Lattice gas on the stretched triangular lattice, with V₁, V₂, W₁ and W₂

The infinite stretched triangular lattice consists of the integer points (x, y) with x + y even, with metric R² = x² + 5y². Each site has an occupation n = 0 or 1, and H = Σ V nᵢnⱼ + Σ W nᵢnⱼnₖ, counting each pair once, with couplings labelled by symmetry class. W₁ acts on every image of the triangle (0,0), (2,0), (1,1) (2 per site). W₂ acts on every image of the triangle (−2,0), (0,0), (1,1) (4 per site).

class | R² | example | pairs per site
1 | 4 | (0,0) to (2,0) | 1
2 | 6 | (0,0) to (1,1) | 2

Bound the least energy per site E₀ at each density θ from 0 to 1, for (V₁, V₂, W₁, W₂) = (8, 2, 1, −1), (4, 2, −1, 1), (5, 2, 2, 1), (4, 2, 1, 1) and (3, −1, 1, 1).

With spatial averages θ = ⟨n⟩, P = ⟨nᵢnⱼ⟩ and T = ⟨nᵢnⱼnₖ⟩, the energy per site is E = V₁P₁ + 2V₂P₂ + 2W₁T₁ + 4W₂T₂. An inequality that holds in every state of a small cluster can be averaged over all the cluster's symmetry images. That makes it a linear constraint on these moments in any configuration, periodic or not. Below, a, b, c, … are the values on a cluster's sites, in order, and brackets give the classes of their pairs. Coexisting domains of two structures attain the chord between their points (θ, E). Kanamori's method proves a chord to be E₀ by writing E minus the chord as a sum of nonnegative terms.

For (8, 2, 1, −1), E = 8P₁ + 4P₂ + 2T₁ − 4T₂. A search of periodic cells suggests these structures, with moments (θ, P₁, P₂, T₁, T₂):
I: the empty lattice; (0, 0, 0, 0, 0); E = 0
II: particles only where x ≡ 0 mod 3 (3-site cell); (1/3, 0, 0, 0, 0); E = 0
III: particles only where x − y ≡ 0 mod 4 (2-site cell); (1/2, 0, 1/4, 0, 0); E = 1
IV: vacancies only where x ≡ 0 mod 3 (3-site cell); (2/3, 1/3, 1/3, 0, 1/3); E = 8/3
V: the full lattice; (1, 1, 1, 1, 1); E = 10

On the triangle a (−2,0), b (0,0), c (1,1) [ab in class 1; abc in T₂], L₁ = ⟨ab(1−c)⟩ = P₁ − T₂ ≥ 0.
Chord I–II is exact, as E = 4L₁ + 4P₁ + 4P₂ + 2T₁ ≥ 0.
On the triangle a (0,0), b (2,0), c (1,1) [ab in class 1; ac, bc in 2], the integer N = a+b+c has ⟨N⟩ = 3θ and ⟨N²⟩ = 3θ + 2P₁ + 4P₂, so (N−1)(N−2) ≥ 0 gives L₂ = 1 − 3θ + P₁ + 2P₂ ≥ 0.
Chord II–III is exact, as E − (6θ − 2) = 4L₁ + 2L₂ + 2P₁ + 2T₁ ≥ 0.
On (0,0), (2,0) [in class 1], L₃ = ⟨(1−a)(1−b)⟩ = 1 − 2θ + P₁ ≥ 0.
Chord III–IV is exact, as E − (10θ − 4) = 4L₁ + 2L₂ + 2L₃ + 2T₁ ≥ 0.
On (0,0), (1,1) [in class 2], L₄ = ⟨(1−a)(1−b)⟩ = 1 − 2θ + P₂ ≥ 0.
On (0,0), (2,0), (1,1) [ac, bc in class 2; abc in T₁], L₅ = ⟨c(1−a)(1−b)⟩ = θ − 2P₂ + T₁ ≥ 0.
Chord IV–V is exact, as E − (22θ − 12) = 4L₁ + 4L₃ + 8L₄ + 2L₅ ≥ 0.

So at chemical potential μ the ground state has θ = 1/3 for 0 < μ < 6, θ = 1/2 for 6 < μ < 10 and θ = 2/3 for 10 < μ < 22. A linear program at fixed θ also bounds E₀, starting from the range that the one-site moment leaves each term alone (Fréchet's inequalities). The table gives its bound at the θ of II, III and IV as larger clusters are admitted, and the worst gap there, relative to the 56/27 by which IV beats a random arrangement with the same θ, which has E = 128/27.

θ | 1/3 | 1/2 | 2/3 | gap
each term alone (Fréchet) | −4/3 | −2 | 4/3 | 145%
plus L on ≤ 3 sites | 0 | 1 | 8/3 | 0

For (4, 2, −1, 1), E = 4P₁ + 4P₂ − 2T₁ + 4T₂. The candidates are:
I: θ = 0, E = 0
II: θ = 1/3, E = 0
III: θ = 1/2, E = 1
VI: vacancies only where x ≡ 0, 1 mod 5 (5-site cell); (3/5, 1/5, 2/5, 1/5, 0); E = 2
VII: vacancies only at (0,0), with periods (4,0), (2,2) (4-site cell); (3/4, 1/2, 1/2, 1/4, 1/4); E = 9/2
V: θ = 1, E = 10

On (0,0), (2,0), (1,1) [ab in class 1; abc in T₁], L₆ = ⟨ab(1−c)⟩ = P₁ − T₁ ≥ 0.
Chord I–II is exact, as E = 2L₆ + 2P₁ + 4P₂ + 4T₂ ≥ 0.
Chord II–III is exact, as E − (6θ − 2) = 2L₂ + 2L₆ + 4T₂ ≥ 0.
On (0,0), (2,0), (1,1) [ab in 1; ac, bc in 2; abc in T₁], L₇ = ⟨(1−a)(1−b)(1−c)⟩ = 1 − 3θ + P₁ + 2P₂ − T₁ ≥ 0.
Chord III–VI is exact, as E − (10θ − 4) = 2L₃ + 2L₇ + 4T₂ ≥ 0.
On (−2,0), (0,0), (1,1) [ab in 1; bc in 2; abc in T₂], L₈ = ⟨b(1−a)(1−c)⟩ = θ − P₁ − P₂ + T₂ ≥ 0.
On the parallelogram a (0,0), b (2,0), c (−1,1), d (1,1) [ab, cd in 1; ac, ad, bd in 2; abc, bcd in T₂; abd, acd in T₁], ⟨2abcd + a(1−b)(1−c)(1−d) + d(1−a)(1−b)(1−c)⟩ = 2θ − 2P₁ − 4P₂ + 4T₁ + 2T₂, so L₉ = θ − P₁ − 2P₂ + 2T₁ + T₂ ≥ 0.
Chord VI–VII is exact, as E − ((50/3)θ − 8) = (10/3)L₃ + (14/3)L₇ + (8/3)L₈ + (4/3)L₉ ≥ 0.
Chord VII–V is exact, as E − (22θ − 12) = 6L₃ + 4L₄ + 2L₇ + 4L₈ ≥ 0.
So θ = 1/3 for 0 < μ < 6, θ = 1/2 for 6 < μ < 10, θ = 3/5 for 10 < μ < 50/3 and θ = 3/4 for 50/3 < μ < 22. At θ = 3/5 the linear program's bound, with Fréchet's inequalities always kept, drops from 2 to 8/5 without L₇. No other single L matters there.

For (5, 2, 2, 1), E = 5P₁ + 4P₂ + 4T₁ + 4T₂. The candidates are:
I: θ = 0, E = 0
II: θ = 1/3, E = 0
III: θ = 1/2, E = 1
IV: θ = 2/3, E = 13/3
VII: θ = 3/4, E = 13/2
V: θ = 1, E = 17

Chord I–II is exact, as E = 5P₁ + 4P₂ + 4T₁ + 4T₂ ≥ 0.
Chord II–III is exact, as E − (6θ − 2) = 2L₂ + 3P₁ + 4T₁ + 4T₂ ≥ 0.
Chord III–IV is exact, as E − (20θ − 9) = 2L₂ + 3L₃ + 4L₇ + 4L₉ ≥ 0.
Chord IV–VII is exact, as E − (26θ − 13) = 5L₃ + 4L₄ + 4L₇ + 4L₉ ≥ 0.
Chord VII–V is exact, as E − (42θ − 25) = 9L₃ + 16L₄ + 4L₅ + 4L₈ ≥ 0.
So θ = 1/3 for 0 < μ < 6, θ = 1/2 for 6 < μ < 20, θ = 2/3 for 20 < μ < 26 and θ = 3/4 for 26 < μ < 42.

For (4, 2, 1, 1), E = 4P₁ + 4P₂ + 2T₁ + 4T₂. The candidates are:
I: θ = 0, E = 0
II: θ = 1/3, E = 0
III: θ = 1/2, E = 1
VII: θ = 3/4, E = 11/2
V: θ = 1, E = 14

Chord I–II is exact, as E = 4P₁ + 4P₂ + 2T₁ + 4T₂ ≥ 0.
Chord II–III is exact, as E − (6θ − 2) = 2L₂ + 2P₁ + 2T₁ + 4T₂ ≥ 0.
Chord III–VII is exact, as E − (18θ − 8) = 2L₃ + 6L₇ + 4L₉ ≥ 0.
Chord VII–V is exact, as E − (34θ − 20) = 8L₃ + 12L₄ + 2L₅ + 4L₈ ≥ 0.
So θ = 1/3 for 0 < μ < 6, θ = 1/2 for 6 < μ < 18 and θ = 3/4 for 18 < μ < 34.

For (3, −1, 1, 1), E = 3P₁ − 2P₂ + 2T₁ + 4T₂. The candidates are:
I: θ = 0, E = 0
III: θ = 1/2, E = −1/2
VI: θ = 3/5, E = 1/5
VII: θ = 3/4, E = 2
V: θ = 1, E = 7

Chord I–III is exact, as E + θ = L₅ + 3P₁ + T₁ + 4T₂ ≥ 0.
Chord III–VI is exact, as E − (7θ − 4) = 4L₃ + L₉ + 3T₂ ≥ 0.
Chord VI–VII is exact, as E − (12θ − 7) = 5L₃ + 2L₇ + 2L₈ + 2L₉ ≥ 0.
Chord VII–V is exact, as E − (20θ − 13) = 7L₃ + 6L₄ + 2L₅ + 4L₈ ≥ 0.
So θ = 1/2 for −1 < μ < 7, θ = 3/5 for 7 < μ < 12 and θ = 3/4 for 12 < μ < 20.

The searches whose results were kept took 0.4 s.